Certified correlations of the spin-(2, ½) Heisenberg dimerized J₁–J₂ chain

Each cell n ∈ ℤ has spins aₙ and bₙ of lengths 2 and ½ (ħ = 1), and

H = Σₙ [aₙ·bₙ + 2 bₙ·aₙ₊₁ + 0.25 (aₙ·aₙ₊₁ + bₙ·bₙ₊₁)].

Bound the mean of O = bₙ·bₙ₊₁, averaged over n, in every ground state, and then other correlations.

Bounds are rounded outwards (lower ones down, upper ones up). Widths come from the printed bounds.

The spectrum of O runs from −0.75 to 0.25. A matrix-product state of bond dimension χ = 48 has energy at most U = −3.4223 per cell. A ground state of H is a trial state for H + tΣₙO, so if that operator's energy is at least L(t), then t⟨O⟩ ≥ L(t) − U.

For t = 0.5, that operator is the sum of the translates of

K = 0.255 a₁·b₁ + 0.745 a₂·b₂ + 0.495 b₁·a₂ + 1.505 b₂·a₃ + 0.085 a₁·a₂ + 0.165 a₂·a₃ + 0.75 b₁·b₂.

The lowest sectors of K begin at −3.453 for total spin 0, −3.489 for 1 and −3.491 for 2. So ⟨O⟩ ≥ (−3.491 + 3.4223)/0.5 ≥ −0.138.

For t = −1, take

K = 0.78 a₁·b₁ + 0.22 a₂·b₂ + 1.56 b₁·a₂ + 0.44 b₂·a₃ + 0.17 a₁·a₂ + 0.08 a₂·a₃ − 0.75 b₁·b₂.

The lowest sectors of K begin at −3.391 for total spin 1, −3.433 for 2 and −3.434 for 3. So ⟨O⟩ ≤ (−3.434 + 3.4223)/(−1) ≤ 0.012.

Averaged over translations, any state's density matrix on the consecutive sites b₁, a₂, b₂, a₃, b₃, a₄, b₄ (written b₁…b₄) has equal marginals on its first and last five spins. Minimizing the energy over all such matrices, at round values of t picked with hindsight from the optimization below, gives:

t | L(t) | ⟨O⟩
−1 | −3.413 | ≤ −0.009
−0.5 | −3.412 | ≤ −0.020
−0.2 | −3.4211 | ≤ −0.006
0.2 | −3.4434 | ≥ −0.106
0.5 | −3.469 | ≥ −0.094
1 | −3.526 | ≥ −0.104

With t optimized for each side, and shown rounded, the interval closes as follows. Each row rests on separate certificates, which are not printed. Widths are fractions of the operator's spectral range.

best cluster tried of each length, by L(0) | L(0) | best t (lower, upper) | ⟨O⟩ | width | time
b₁…a₃ | −3.511 | 0.949, −0.87 | −0.240 to 0.103 | 34% | 0.07 s
a₁…a₃ | −3.444 | 0.52, −0.69 | −0.127 to 0.002 | 13% | 0.2 s
b₁…a₄ | −3.4319 | 0.48, −0.47 | −0.093 to −0.014 | 7.9% | 0.5 s
b₁…b₄ | −3.4307 | 0.46, −0.495 | −0.092 to −0.021 | 7.1% | 1 s

Without any U, b₁…b₄ allows −0.501 to 0.25; with U = −2.263 (χ = 1), −0.452 to 0.25; with U = −3.336 (χ = 2), −0.179 to 0.074; with U = −3.398 (χ = 4), −0.127 to 0.013; with U = −3.4191 (χ = 8), −0.098 to −0.015.

The same method bounds other means. The last two columns, from the density matrix that gives L(0) and from the trial state, are uncertified.

operator | spectral range | proved on b₁…b₄ | width | at L(0) | trial state
aₙ·bₙ | 2.5 | 0.383 to 0.626 | 9.7% | 0.533 | 0.460
bₙ·aₙ₊₁ | 2.5 | −1.492 to −1.433 | 2.4% | −1.472 | −1.462
aₙ·aₙ₊₁ | 10 | −4.180 to −3.642 | 5.4% | −4.026 | −3.780
bₙ·bₙ₊₁ | 1 | −0.092 to −0.021 | 7.1% | −0.056 | −0.055
aₙ·bₙ₊₁ | 2.5 | −0.421 to 0.018 | 18% | −0.282 | −0.143
bₙ·aₙ₊₂ | 2.5 | 0.476 to 0.645 | 6.8% | 0.561 | 0.564
aₙ·aₙ₊₂ | 10 | 1.170 to 3.019 | 18% | 2.713 | 2.027
bₙ·bₙ₊₂ | 1 | −0.027 to 0.068 | 9.5% | 0.021 | 0.021
aₙ·bₙ₊₂ | 2.5 | −0.383 to 0.699 | 43% | 0.561 | 0.150

These averages over n have consequences. The term aₙ·bₙ has a positive mean energy, at least 0.383. The spins bₙ and aₙ₊₁ are entangled for at least some n, as −1.433 < −1, the limit for separable states. The signs of ⟨aₙ·bₙ₊₁⟩, ⟨bₙ·bₙ₊₂⟩ and ⟨aₙ·bₙ₊₂⟩ stay open.